N-representability conditions beyond T1 and T2: 6 electrons in 6 orbitals of cyanoacetylene with its C1–C2–C3 angle at 105°

Cyanoacetylene (C₃HN, SMILES C#CC#N, with its heavy atoms numbered from the left), with its C1–C2–C3 angle set to 105°. It lies in the xy plane. Bond lengths in Å: C1–C2 1.20; C2–C3 1.36. We keep 6 electrons in 6 atom-centred combinations of RHF/6-31G orbitals, and freeze the other 20. They are 1 = sp(C2→C3), 2 = sp(C3→C2), 3 = pz(C1), 4 = pz(C2), 5 = p(C1), 6 = sp(C2).

H = Σ h_pq E_pq + ½ Σ (pq|rs)(E_pq E_rs − δ_qr E_ps), where E_pq = a_p†a_q + b_p†b_q, and a and b annihilate up and down electrons. Our bounds are for this finite model, defined by these rounded integrals, with h_pq = h_qp, (pq|rs) = (qp|rs) = (rs|pq) and all others zero. Repulsion integrals under 2 were replaced by their mean field. All energies are in millihartree.
h11 = −2844, h22 = −2446, h33 = −2162, h44 = −2637, h55 = −2192, h66 = −2617, h12 = −594, h15 = 123, h16 = −32, h25 = 13, h26 = 24, h34 = −154, h56 = −113
(11|11) = 853, (11|22) = 551, (11|33) = 342, (11|44) = 645, (11|55) = 347, (11|66) = 589, (22|22) = 862, (22|33) = 280, (22|44) = 412, (22|55) = 285, (22|66) = 385, (33|33) = 608, (33|44) = 348, (33|55) = 560, (33|66) = 307, (44|44) = 644, (44|55) = 341, (44|66) = 559, (55|55) = 643, (55|66) = 312, (66|66) = 646
(12|12) = 14, (14|14) = 73, (15|15) = 3, (16|16) = 52, (23|23) = 2, (24|24) = 3, (26|26) = 16, (34|34) = 5, (35|35) = 33, (36|36) = 3, (46|46) = 57, (56|56) = 5
(11|12) = 8, (11|15) = 17, (11|16) = 17, (11|26) = −8, (11|34) = −16, (11|56) = −6, (22|12) = 20, (22|15) = 9, (22|16) = 9, (22|26) = −55, (22|34) = −5, (22|56) = 6, (33|12) = −3, (33|15) = 3, (33|16) = −25, (33|25) = −2, (33|26) = −3, (33|34) = −9, (33|56) = −4, (44|12) = −9, (44|15) = 6, (44|16) = 7, (44|26) = 6, (44|34) = −11, (44|56) = −8, (55|12) = −3, (55|15) = 3, (55|16) = −31, (55|25) = −3, (55|26) = −4, (55|34) = −10, (55|56) = −4, (66|12) = −13, (66|15) = 3, (66|16) = 17, (66|26) = 19, (66|34) = −15, (66|56) = −18
(12|16) = 4, (12|26) = −5, (12|56) = 2, (13|14) = −4, (13|46) = −4, (14|23) = 4, (14|35) = −4, (14|36) = −6, (14|46) = 30, (15|16) = 2, (15|34) = −2, (16|34) = −5, (16|56) = −3, (24|46) = 3, (25|26) = 2, (26|56) = −3, (34|56) = 3, (35|46) = 2, (36|46) = −6

We want a narrow window on the energy E of the lowest singlet. What should we reach for if even the three-index conditions T1 and T2 aren't enough? The variational 2-RDM (two-electron reduced density matrix) lower bound, or bootstrap, is a semidefinite program. Its unknowns are the one- and two-body moments (expectation values), and it minimizes ⟨H⟩ under conditions that the true state meets. The moments that it finds, the minimizer, need not be those of any state. They can be taken real, and averaged over spin rotations and the changes of orbitals' signs that leave H unchanged. We start with the sum rules ⟨N⟩ = 6, ⟨E_pq N⟩ = 6⟨E_pq⟩ and ⟨S²⟩ = 0, and with ⟨O†O⟩ ≥ 0 for every O that removes two electrons (the P condition), adds two (Q) or moves one (G). Once we have added the three-index conditions, we set a target for the gap. At each step we try several further conditions, and keep the cheapest that meets the target, or else the cheapest that gains at least half as much as the best.

For orbital 1, say, α1 = a1†a1, β1 = b1†b1, α1′ = 1 − α1, n1 = E11, q1 = n1 − 1, S1 is its spin, and s1 projects on single occupation. A configuration lists the number of electrons in each orbital. The upper bound comes from a trial state, here the lowest singlet eigenvector, at −10343.750. Its main configurations, with their weights rounded down, are 111111 21.0%, 111102 9.9%, 021111 8.7%, 201111 7.6%, 112002 6.4%, 110211 5.9%. Numbers are computed in floating point unless they are called proved. Proved bounds are rounded outwards. Unproved energies and gains can be off by 1 in their last digit, as we round them so that they add up. Working uses the printed numbers, an expectation value given without working uses the unrounded moments, and a 0 may be a small number rounded.

P, Q and G give −10351.517, which leaves a gap of 7.767. We show a few of the moments, rounded, in units of 10⁻⁴. We mostly pick ones that differ a lot from the trial state's, or that a test below depends on.
moment | meaning | trial state | minimizer
q4q6 | excess electrons in pz(C2) times excess electrons in sp(C2) | −1145 | −1245
S1·S4 | spin correlation of sp(C2→C3) and pz(C2) | 121 | 218
S1·S6 | spin correlation of sp(C2→C3) and sp(C2) | 44 | −17
S2·S4 | spin correlation of sp(C3→C2) and pz(C2) | −158 | −257
S3·S6 | spin correlation of pz(C1) and sp(C2) | −436 | −549
E61² | a pair from sp(C2→C3) to sp(C2) | −49 | −174
E14E64 | electrons from pz(C2) to sp(C2→C3) and from pz(C2) to sp(C2) | −51 | −162
Against the trial state, the minimizer changes the terms of H that move no electrons by −14.33. Among the others, it saves most on moving two electrons from pz(C2) to sp(C2→C3) and sp(C2) (−0.66), then a pair from sp(C2→C3) to sp(C2) (−0.65), then an electron from sp(C2→C3) to sp(C2) (−0.51).

Erdahl's T1 condition is ⟨O†O + OO†⟩ ≥ 0 for any sum O of products of three annihilators. The three-body terms cancel. T2 is like T1, but for products of a creator followed by two annihilators. The negative eigenvalues of the whole T1 matrix, over spin orbitals, add up to −1452 in those units, with most weight on products of the orbitals 456 (6%), 124 (5%), 123 (5%) and 356 (5%). Those of T2 add up to −7146, led by 5†36 (3%), 6†45 (3%), 4†56 (2%) and 3†56 (2%).

To find the numbered tests, we scan thousands of simple inequalities at the minimizer, and pick a few that it breaks, favouring short ones with a large estimated gain.

(1) This tests the amplitude for moving an electron from sp(C2→C3) to sp(C2) with the T1 operators u = a3a4a6 and v = a1a3a4, writing (u,v) for ⟨u†v + vu†⟩.
(u,u) = ⟨α3α4α6 + α3′α4′α6′⟩ = ⟨1 − α3 − α4 − α6 + α3α4 + α3α6 + α4α6⟩ = 10000 − 5308 − 4696 − 6471 + 35 + 3512 + 2925 = −3, which is already impossible
(v,v) = ⟨α1α3α4 + α1′α3′α4′⟩ = ⟨1 − α1 − α3 − α4 + α1α3 + α1α4 + α3α4⟩ = 10000 − 4689 − 5308 − 4696 + 2483 + 2211 + 35 = 36
(u,v) = ⟨−a6†a1 + a6†a1α3 + a6†a1α4⟩ = −408 + 147 + 246 = −15
For O = 4u + v, (O,O) = 16(−3) + 36 + 8(−15) = −132, which is impossible. The trial state gives 33.

T2′ extends T2 by letting each of its two squares add its own single annihilators, on any of the same orbitals, to O.
Adding all of T1, which costs 2695, leaves 2.285. Adding all of T2′ as well, which costs 30201, leaves 0.656.

Step 1. Together they give −10344.406, which leaves a gap of 0.656. We set a target of 0.02.
moment | meaning | trial state | minimizer
q3 | excess electrons in pz(C1) | 608 | 591
q4 | excess electrons in pz(C2) | −598 | −582
s3 | pz(C1) singly occupied | 6178 | 6206
E62 | an electron from sp(C3→C2) to sp(C2) | 1736 | 1738
E43E65 | electrons from pz(C1) to pz(C2) and from p(C1) to sp(C2) | 6359 | 6303
Against the trial state, the minimizer changes the terms of H that move no electrons by −1.86. Among the others, it saves most on moving two electrons from pz(C1) and p(C1) to pz(C2) and sp(C2) (−0.03), then an electron from sp(C3→C2) to sp(C2) (−0.02), then a pair from sp(C2→C3) to pz(C2) (−0.01).

We can ask that a few orbitals have a positive reduced density matrix, with only the electron numbers and spins that the other orbitals can complete. Its higher moments are new unknowns, shared with any other condition on those orbitals. Three-positivity is ⟨O†O⟩ ≥ 0 for every O with terms of degree one and three, with the three-body moments as new unknowns.
A condition's cost is its number of Lagrange multipliers: one for an equation or inequality, and r(r + 1)/2 for each spin block with r rows, which makes 2034 for P, Q and G. Its least eigenvalue is that of its matrix at the current minimizer, in the moments' units, with a row for each distinct product of operators. Its gain is the rise in the bound when we add it and solve again. A density matrix has a row for each allowed state. Higher moments are chosen to make the least eigenvalue as large as possible, even where kept conditions share them.
To search for good orbitals for a type and size of condition, we find its least eigenvalue on up to 20 sets, and try those where it is lowest.
condition | cost | least eigenvalue | gain
density matrix of {4,5,6} | 105 | −0.11 | 0.020
density matrix of {1,3,4,5} | 860 | −0.15 | 0.318
density matrix of {2,3,4,5} | 860 | −0.15 | 0.301
density matrix of {3,4,5,6} | 860 | −0.17 | 0.152
density matrices of all triples | 2100 | −0.13 | 0.030
three-positivity on {2,3,4,5} | 5732 | −3.4 | 0.239
three-positivity on {1,3,4,5,6} | 21330 | −9.5 | 0.554
three-positivity on {2,3,4,5,6} | 21330 | −9.6 | 0.525
We keep the density matrix of {1,3,4,5}, and the gap falls to 0.338.

Step 2.
moment | meaning | trial state | minimizer
q3 | excess electrons in pz(C1) | 608 | 598
q4 | excess electrons in pz(C2) | −598 | −589
q5 | excess electrons in p(C1) | −2490 | −2475
E61 | an electron from sp(C2→C3) to sp(C2) | 791 | 793
E41² | a pair from sp(C2→C3) to pz(C2) | −53 | −57

The Brillouin conditions are ⟨[H, E_pq]⟩ = 0, which holds in any eigenstate.
condition | cost | least eigenvalue | gain
Brillouin conditions | 15 | – | 0.000
density matrix of {4,5,6} | 105 | −0.09 | 0.012
density matrix of {1,3,5,6} | 860 | −0.15 | 0.221
density matrix of {1,4,5,6} | 860 | −0.14 | 0.211
density matrix of {2,3,5,6} | 860 | −0.14 | 0.148
three-positivity on {2,3,5,6} | 5732 | −2.2 | 0.073
three-positivity on {1,3,4,5,6} | 21330 | −7.8 | 0.251
three-positivity on {2,3,4,5,6} | 21330 | −8.1 | 0.220
We keep the density matrix of {1,3,5,6}, and the gap falls to 0.117.

Step 3. The unit is now 10⁻⁵.
moment | meaning | trial state | minimizer
S1·S4 | spin correlation of sp(C2→C3) and pz(C2) | 1214 | 1228
S2·S3 | spin correlation of sp(C3→C2) and pz(C1) | 1435 | 1452
S2·S4 | spin correlation of sp(C3→C2) and pz(C2) | −1579 | −1601
E51 | an electron from sp(C2→C3) to p(C1) | −21597 | −21607
E41² | a pair from sp(C2→C3) to pz(C2) | −531 | −569

condition | cost | least eigenvalue | gain
density matrix of {1,2,6} | 105 | 0.42 | 0.000
density matrix of {1,2,4,6} | 860 | −0.10 | 0.012
density matrix of {1,2,5,6} | 860 | −0.18 | 0.035
density matrix of {3,4,5,6} | 860 | −0.44 | 0.037
three-positivity on {1,2,3,5} | 5732 | 0.05 | 0.000
three-positivity on {1,3,4,5,6} | 21330 | −35 | 0.052
three-positivity on {2,3,4,5,6} | 21330 | −38 | 0.040
We keep the density matrix of {3,4,5,6}, and the gap falls to 0.080.

Step 4.
moment | meaning | trial state | minimizer
S1·S4 | spin correlation of sp(C2→C3) and pz(C2) | 1214 | 1225
S2·S3 | spin correlation of sp(C3→C2) and pz(C1) | 1435 | 1447
S2·S4 | spin correlation of sp(C3→C2) and pz(C2) | −1579 | −1595
E51 | an electron from sp(C2→C3) to p(C1) | −21597 | −21608
E41² | a pair from sp(C2→C3) to pz(C2) | −531 | −565
Against the trial state, the minimizer changes the terms of H that move no electrons by −0.190. Among the others, it saves most on moving an electron from sp(C2→C3) to p(C1) (−0.031), then a pair from sp(C2→C3) to pz(C2) (−0.025), then an electron from sp(C2→C3) to sp(C2) (−0.022).

condition | cost | least eigenvalue | gain
density matrix of {1,2,6} | 105 | 0.48 | 0.000
density matrix of {1,2,3,5} | 860 | −0.08 | 0.026
density matrix of {1,2,4,6} | 860 | −0.10 | 0.028
density matrix of {1,2,5,6} | 860 | −0.16 | 0.029
three-positivity on {1,2,3,5} | 5732 | 0.06 | 0.001
three-positivity on {1,2,3,5,6} | 21330 | −5.1 | 0.034
three-positivity on {1,2,4,5,6} | 21330 | −6.1 | 0.049
three-positivity on {1,3,4,5,6} | 21330 | −4.0 | 0.021
The last addition has raised the gain of the density matrix of {1,2,4,6} from 0.012 to 0.028. We keep the density matrix of {1,2,5,6}, and the gap falls to 0.051.

We stop here, at our limit of four steps.

These four additions cost 3440, and fall short of the target. Leaving out each addition in turn would lose 0.209, 0.181, 0.031 and 0.029. With our additions but without T2′, the gap would be 0.429.

For the conditions that we kept, the Lagrange multipliers write H as a constant plus terms with nonnegative expectation values (a sum-of-squares certificate, too long to print). Rounding them and the trial state, checking in exact arithmetic and rounding the result outwards proves −10343.802 ≤ E ≤ −10343.749.
Evaluating the certificate in the trial state shows where the remaining gap is, rounded so as to add up: 0.001 in P, 0.002 in Q, 0.006 in G, 0.031 in all of T2′, 0.005 in the density matrix of {1,3,4,5}, 0.001 in the density matrix of {1,3,5,6}, 0.002 in the density matrix of {3,4,5,6} and 0.003 in the density matrix of {1,2,5,6}. The other condition has under 0.001.